Bounds on the magnetization curve of the spin-1 Heisenberg antiferromagnet on the stacked kagome lattice, J = (1, 1)

Spins 1 sit on the infinite stacked kagome lattice (identical layers directly above each other). Its 3D cell has three sites (A1 to A3), and A2(0,1,0) is A2 shifted by (0,1,0) cells. Each cell's nine bonds form two symmetry classes:
class 1, J₁ = 1: A1–A2, A1–A2(0,1,0), A1–A3, A1–A3(−1,1,0), A2–A3, A2–A3(−1,0,0) (in a layer, making sheets)
class 2, J₂ = 1: A1–A1(0,0,1), A2–A2(0,0,1), A3–A3(0,0,1) (between layers, making chains)
H = Σ J Sᵢ·Sⱼ − h Σ Sᶻᵢ counts each bond once, with ħ = 1. Bound the ground-state energy per site e at every h ≥ 0, and the field h* at which all spins become polarized.

Decimal bounds and ranges are rounded outwards (lower ends down, upper ends up). Gaps come from the rounded bounds.

Let c₁, c₂ be the mean of ⟨S·S⟩ over each class, and m that of ⟨Sᶻ⟩. Then e = 2c₁ + c₂ − hm. A piece with total spin T has Tᶻ ≤ T, so any rising line under its levels, plotted against T, is an operator inequality in Tᶻ. Averaged over the piece's symmetry copies, it holds for these means in any state. S₁, S₂, … are a piece's spins as listed, and a sum of spins shares its letter with its quantum number.

The bond A1–A2 has levels −2, −1, 1 at T = 0, 1, 2, so c₁ ≥ max[−2, 2m − 2, 4m − 3].
The bond A1–A1(0,0,1) likewise gives c₂ ≥ max[−2, 2m − 2, 4m − 3].
(a) On the triangle {A1, A2, A3}, T = S₁+S₂+S₃ gives S₁·S₂ + S₁·S₃ + S₂·S₃ = (1/2)T(T+1) − 3. Its lowest level for each T is −3, −2, 0, 3 at T = 0, 1, 2, 3, and Tᶻ averages to 3m. So
  3c₁ ≥ max[−3, 3m − 3, 6m − 4, 9m − 6].
(b) On the 5-site piece {A1, A1(0,0,1), A1(0,0,−1), A2, A3}, K = S₄+S₅, L = S₂+S₃+K and T = S₁+L give 2S₁·L + S₄·S₅ = T(T+1) − L(L+1) + (1/2)K(K+1) − 4. Its lowest level for each T is −6, −8, −9, −9, −1, 9 at T = 0, 1, 2, 3, 4, 5, and Tᶻ averages to 5m. So
  5c₁ + 4c₂ ≥ max[−9, 40m − 33, 50m − 41].

Minimizing e under these, with c₁ ≤ 1, c₂ ≤ 1 and |m| ≤ 1, gives a broken line:
h | optimal c₁, c₂ | optimal m | e ≥
0 to 3/4 | −1, −1 | 0 | −3
3/4 to 4 | −9/13, −18/13 | 4/13 | −36/13 − (4/13)h
4 to 6 | −2/3, −4/3 | 1/3 | −8/3 − (1/3)h
6 to 8 | −1/3, −1 | 1/2 | −5/3 − (1/2)h
8 to 10 | 0, −1/3 | 2/3 | −1/3 − (2/3)h
above 10 | 1, 1 | 1 | 3 − h
As e is concave in h, and its slope is at least −1, only the corners need proof, each by a positive combination of the inequalities. For example:
  h = 0: e = (3/4)c₁ + (1/4)(5c₁ + 4c₂) ≥ −3/4 − 9/4 = −3
  h = 6: e = (c₂ − 2m) + 2(c₁ − 2m) ≥ −2 − 8/3 = −14/3
  h = 10: e = (c₂ − 4m) + 2(c₁ − 3m) ≥ −3 − 4 = −7

Trial states give upper bounds. In the cone state the spins have azimuth 0° at A1, 120° at A2, 240° at A3, advancing by 0°, 0° and 180° per cell along the axes, and one polar angle θ. So e ≤ −2 sin²θ + 3 cos²θ − h cos θ, which is least at cos θ = (1/10)h, up to 1.
State 1 has all spins up: c₁ = 1, c₂ = 1 and m = 1, so e ≤ 3 − h.

The pieces are added one at a time below. Gaps are relative to 2.000, the size of the trial energy at h = 0. The last column is what the inequalities allow once e is at most the trial energy, before that is rounded.
h | e ≥ from bonds | with (a) | with (b) | e ≤ | gap | m over its saturated value
0 | −6.000 | −4.000 | −3.000 | −2.000 (cone) | 50% | ≤ 0.45
2 | −6.000 | −4.000 | −3.385 | −2.200 (cone) | 59% | ≤ 0.58
4 | −6.000 | −4.000 | −4.000 | −2.800 (cone) | 60% | ≤ 0.70
6 | −6.000 | −4.667 | −4.667 | −3.800 (cone) | 43% | 0.15 to 0.80
8 | −7.000 | −5.667 | −5.667 | −5.200 (cone) | 23% | 0.30 to 0.90

Above h = 10 the lower bound equals the polarized state's energy, so h* ≤ 10. The cone is lower than that state up to h = 10. So h* = 10 exactly.